Adsorbed layer on the centred square lattice, with V₁, V₂, W, ε_A and ε_B

The infinite centred square lattice consists of the integer points (x, y), of type A where x + y is even and B where it is odd, with metric R² = x² + y². Each site has an occupation n = 0 or 1, and H = Σ V nᵢnⱼ + Σ W nᵢnⱼnₖ, counting each pair once, with couplings labelled by symmetry class. A particle also costs ε_A on type A and ε_B on type B. The particles model adatoms on the top (A) and hollow (B) sites of an fcc(100) face, ignoring any lower symmetry of the substrate. W acts on every image of the right triangle (0,0), (1,0), (1,1) (2 per site).

class | R² | example | pairs per site
1 | 1 | (0,0) to (1,0), A–B | 2
2 | 2 | (0,0) to (1,1), A–A | 1

Bound the least energy per site E₀ at each coverage θ from 0 to 1, for (V₁, V₂, W, ε_A, ε_B) = (4, 4, 1, 0, 1), (4, −1, 1, 2, 0), (10, −9, −2, 4, 0), (20, 3, −7, 0, 1) and (4, 1, −1, 0, 4).

With spatial averages θ = ⟨n⟩, P = ⟨nᵢnⱼ⟩ and T = ⟨nᵢnⱼnₖ⟩, the energy per site is E = 2V₁P₁ + V₂P₂ + 2WT + (1/2)ε_A θ_A + (1/2)ε_B θ_B. An inequality that holds in every state of a small cluster can be averaged over all the cluster's symmetry images. That makes it a linear constraint on these moments in any configuration, periodic or not. Below, a, b, c, … are the values on a cluster's sites, in order, and brackets give the classes of their pairs. Coexisting domains of two structures attain the chord between their points (θ, E). Kanamori's method proves a chord to be E₀ by writing E minus the chord as a sum of nonnegative terms. Overall θ = (θ_A + θ_B)/2.

For (4, 4, 1, 0, 1), E = (1/2)θ_B + 8P₁ + 4P₂ + 2T. A search of periodic cells suggests these structures, with moments (θ_A, θ_B, P₁, P₂, T):
I: the empty lattice; (0, 0, 0, 0, 0); θ = 0, E = 0
II: particles only at (0,0), with periods (2,0), (0,2) (4-site √2×√2 cell); (1/2, 0, 0, 0, 0); θ = 1/4, E = 0
III: vacancies on type A and particles on type B; (0, 1, 0, 0, 0); θ = 1/2, E = 1/2
IV: vacancies only at (0,0), with periods (2,0), (0,2) (4-site √2×√2 cell); (1/2, 1, 1/2, 0, 0); θ = 3/4, E = 9/2
V: the full lattice; (1, 1, 1, 1, 1); θ = 1, E = 29/2

Chord I–II is exact, as E = (1/2)θ_B + 8P₁ + 4P₂ + 2T ≥ 0.
On the right triangle a (0,0), b (1,0), c (1,1) [types ABA; ab, bc in class 1; ac in 2], the integer N = a+b+c has ⟨N⟩ = 2θ_A + θ_B and ⟨N²⟩ = 2θ_A + θ_B + 4P₁ + 2P₂, so (N−1)(N−2) ≥ 0 gives L₁ = 1 − 2θ_A − θ_B + 2P₁ + P₂ ≥ 0.
Chord II–III is exact, as E − (2θ − 1/2) = (1/2)L₁ + 7P₁ + (7/2)P₂ + 2T ≥ 0.
Chord III–IV is exact, as E − (16θ − 15/2) = 4L₁ + (7/2)(1 − θ_B) + 2T ≥ 0.
On (0,0), (1,1) [types AA; in class 2], L₂ = ⟨(1−a)(1−b)⟩ = 1 − 2θ_A + P₂ ≥ 0.
On (0,0), (1,0) [types AB; in class 1], L₃ = ⟨(1−a)(1−b)⟩ = 1 − θ_A − θ_B + P₁ ≥ 0.
On the right triangle a (0,0), b (1,0), c (1,1) [types ABA; ab, bc in 1; ac in 2; abc in T], ⟨a(1−b)(1−c) + c(1−a)(1−b)⟩ = 2θ_A − 2P₁ − 2P₂ + 2T, so L₄ = θ_A − P₁ − P₂ + T ≥ 0.
Chord IV–V is exact, as E − (40θ − 51/2) = 6L₂ + 10L₃ + 2L₄ + (19/2)(1 − θ_B) ≥ 0.

So at chemical potential μ the ground state has θ = 1/4 for 0 < μ < 2, θ = 1/2 for 2 < μ < 16 and θ = 3/4 for 16 < μ < 40. A linear program at fixed θ also bounds E₀, starting from the range that the one-site moments leave each term alone (Fréchet's inequalities). The table gives its bound at the θ of II, III and IV as larger clusters are admitted, and the worst gap there, relative to the 111/32 by which IV beats a random arrangement with the same θ, which has E = 255/32.

θ | 1/4 | 1/2 | 3/4 | gap
each term alone (Fréchet) | 0 | 1/4 | 9/2 | 7.2%
plus L on ≤ 3 sites | 0 | 1/2 | 9/2 | 0

For (4, −1, 1, 2, 0), E = θ_A + 8P₁ − P₂ + 2T. The candidates are:
I: θ = 0, E = 0
III: θ = 1/2, E = 0
IV: θ = 3/4, E = 9/2
V: θ = 1, E = 10

Chord I–III is exact, as E = L₄ + 9P₁ + T ≥ 0.
Chord III–IV is exact, as E − (18θ − 9) = 9L₃ + L₄ + T ≥ 0.
Chord IV–V is exact, as E − (22θ − 12) = L₂ + 10L₃ + 2L₄ + (1 − θ_B) ≥ 0.
So θ = 1/2 for 0 < μ < 18 and θ = 3/4 for 18 < μ < 22.

For (10, −9, −2, 4, 0), E = 2θ_A + 20P₁ − 9P₂ − 4T. The candidates are:
I: θ = 0, E = 0
VI: particles on type A and vacancies on type B; (1, 0, 0, 1, 0); θ = 1/2, E = −7
V: θ = 1, E = 9

On (0,0), (1,0), (1,1) [types ABA; ab, bc in class 1; abc in T], ⟨ab(1−c) + bc(1−a)⟩ = 2P₁ − 2T, so L₅ = P₁ − T ≥ 0.
Chord I–VI is exact, as E + 14θ = 9L₄ + 13L₅ + 7θ_B + 16P₁ ≥ 0.
Chord VI–V is exact, as E − (32θ − 23) = 16L₃ + 2L₄ + 6L₅ + 7(1 − P₂) ≥ 0.
So θ = 1/2 for −14 < μ < 32.

For (20, 3, −7, 0, 1), E = (1/2)θ_B + 40P₁ + 3P₂ − 14T. The candidates are:
I: θ = 0, E = 0
II: θ = 1/4, E = 0
III: θ = 1/2, E = 1/2
V: θ = 1, E = 59/2

Chord I–II is exact, as E = 14L₅ + (1/2)θ_B + 26P₁ + 3P₂ ≥ 0.
Chord II–III is exact, as E − (2θ − 1/2) = (1/2)L₁ + 14L₅ + 25P₁ + (5/2)P₂ ≥ 0.
On the sites of L₄, L₆ = ⟨(1−a)(1−b)(1−c)⟩ = 1 − 2θ_A − θ_B + 2P₁ + P₂ − T ≥ 0.
Chord III–V is exact, as E − (58θ − 57/2) = 23L₃ + 11L₅ + 3L₆ + (5/2)(1 − θ_B) ≥ 0.
So θ = 1/4 for 0 < μ < 2 and θ = 1/2 for 2 < μ < 58.

For (4, 1, −1, 0, 4), E = 2θ_B + 8P₁ + P₂ − 2T. The candidates are:
I: θ = 0, E = 0
II: θ = 1/4, E = 0
VI: θ = 1/2, E = 1
V: θ = 1, E = 9

Chord I–II is exact, as E = 2L₅ + 2θ_B + 6P₁ + P₂ ≥ 0.
Chord II–VI is exact, as E − (4θ − 1) = L₂ + 2L₅ + 6P₁ ≥ 0.
Chord VI–V is exact, as E − (16θ − 7) = L₂ + 6L₃ + 2L₅ ≥ 0.
So θ = 1/4 for 0 < μ < 4 and θ = 1/2 for 4 < μ < 16.

The searches whose results were kept took 0.02 s, with candidate clusters and inequalities already listed.